Periodic minorants for the fluxonium potential 0.5φ² − 4 cos φ + 2 cos 2φ

A Josephson junction shunted by an inductor, at zero flux, has H = 4n² + V in units of its charging energy, with V = 0.5φ² − 4 cos φ + 2 cos 2φ. Here n = −i d/dφ, and φ runs over the whole line. Bound the two lowest levels, E₀ and E₁.

Bounds, including those on π² and E₁ − E₀, are rounded outwards (lower ones down, upper ones up). Gaps come from the printed numbers.

Replacing the cosines by −6 leaves an oscillator of frequency √8, so E₀ ≥ −4.59 and E₁ ≥ −1.76. To do better, take a whole number M, put z = cos(φ/M), and keep the first J of the positive terms in φ² = M²[2(1 − z) + (1/3)(1 − z)² + (4/45)(1 − z)³ + …], for |φ| ≤ πM. Neumann cuts at ±πM only lower the levels, so in each parity the lesser of the inner level and the least V outside is a lower bound. With M = 2, V > 13.6 outside, as π² > 9.8, and J = 1 gives V ≥ 16z⁴ − 24z² − 4z + 10 inside. The inner problem's lowest even and odd states ψ have the sign of a factor G, so μₜ = ∫zᵗGψ dφ are moments of a positive measure (Handy and Bessis). Write (H − E)Gh(z) = GR, with primes for d/dz. Then ∫GRψ dφ = 0 is their recursion.
For E₀, with G = 1 and μ₀ = 1:
  R = (z² − 1)h″ + zh′ + (16z⁴ − 24z² − 4z + 10 − E)h
  16μₜ₊₄ − 24μₜ₊₂ − 4μₜ₊₁ + [(t² + 10) − E]μₜ − t(t − 1)μₜ₋₂ = 0
  μ₄ = (−10 + E + 4μ₁ + 24μ₂)/16
  μ₅ = (−11μ₁ + Eμ₁ + 4μ₂ + 24μ₃)/16
  μ₆ = (−26 + 3E + 12μ₁ + 44μ₂ + 2Eμ₂ + 8μ₃)/32
At E = −0.75,
  h = −z⁶ + 1.3z⁴ + 0.5z³ + 0.95z² + 0.39z + 0.238
  h′ = −6z⁵ + 5.2z³ + 1.5z² + 1.9z + 0.39
  h″ = −30z⁴ + 15.6z² + 3z + 1.9
  R = −16z¹⁰ + 44.8z⁸ + 12z⁷ − 62.75z⁶ − 10.96z⁵ + 43.783z⁴ − 3.285z³ − 8.8595z² + 0.6305z + 0.6585
R is positive for −1 < z < 1, with minimum 0.0047 at z ≈ 0.874. As h > 0 too, the local energy E + R/h exceeds E, and E₀ > −0.75 (Barta).
For E₁, with G = sin(φ/4) and μ₀ = 1:
  R = (z² − 1)h″ + (2z + 1)h′ + (16z⁴ − 24z² − 4z + 10.25 − E)h
  16μₜ₊₄ − 24μₜ₊₂ − 4μₜ₊₁ + [0.25(4t² + 4t + 41) − E]μₜ + tμₜ₋₁ − t(t − 1)μₜ₋₂ = 0
  μ₄ = (−41 + 4E + 16μ₁ + 96μ₂)/64
  μ₅ = (−4 − 49μ₁ + 4Eμ₁ + 16μ₂ + 96μ₃)/64
  μ₆ = (−107 + 12E + 32μ₁ + 158μ₂ + 8Eμ₂ + 32μ₃)/128
At E = 3.1,
  h = −z⁶ + 2z⁴ + 2z³ + 2z² + 0.94z + 0.52
  h′ = −6z⁵ + 8z³ + 6z² + 4z + 0.94
  h″ = −30z⁴ + 24z² + 12z + 4
  R = −16z¹⁰ + 56z⁸ + 36z⁷ − 65.15z⁶ − 46.96z⁵ + 36.62z⁴ + 15.74z³ − 7.94z² − 1.479z + 0.658
R is positive for −1 < z < 1, with minimum 0.060 at z ≈ 0.338. Also h > 0, so E₁ > 3.1.

The table has the best bounds found for other M and J too, each with an exactly checked h. Diagonalization guides the choice of M, E and the highest moment, and the times leave out the lower orders run first. The gap is from E₀'s lower bound to its best upper bound, which is given below, relative to E₁ − E₀ ≈ 4.19.

M | J | highest moment in either parity | E₀ ≥ | E₁ ≥ | gap | seconds
2 | 1 | 16 | −0.711 | 3.39 | 0.0062 | 0.3
2 | 2 | 20 | −0.6884 | 3.486 | 8.0×10⁻⁴ | 0.4
3 | 1 | 24 | −0.697 | 3.458 | 0.0028 | 0.6
3 | 3 | 32 | −0.685137 | 3.50530 | 1.7×10⁻⁵ | 1
4 | 4 | 40 | −0.6850651 | 3.505888 | 3.3×10⁻⁷ | 3
5 | 8 | 48 | −0.685063767 | 3.50590274 | 1.4×10⁻⁸ | 6

For M = 3 and J = 3 the potential is 64z⁶ − 96z⁴ − 16.4z³ + 38.7z² − 1.2z + 8.9. Moments up to z⁸, z¹², z¹⁶, z²⁰, z²⁴ and z³² give E₀ ≥ −1.38, −0.97, −0.698, −0.68587, −0.68519 and −0.685137.

From above, a Gaussian of variance v, and φ times it, have the energies
  1/v + 0.5v − 4 exp(−0.5v) + 2 exp(−2v)
  3/v + 1.5v − 4(1 − v) exp(−0.5v) + 2(1 − 4v) exp(−2v)

oscillator states of each parity | v | E₀ ≤ | E₁ ≤
1 | 1 | −0.655 | 3.69
4 | 0.7 | −0.685041 | 3.50642
12 | 0.7 | −0.685063707 | 3.50590293
45 | 0.6 | −0.685063707 | 3.50590291

So the best bounds put the transition energy E₁ − E₀ in [4.190966447, 4.190966677].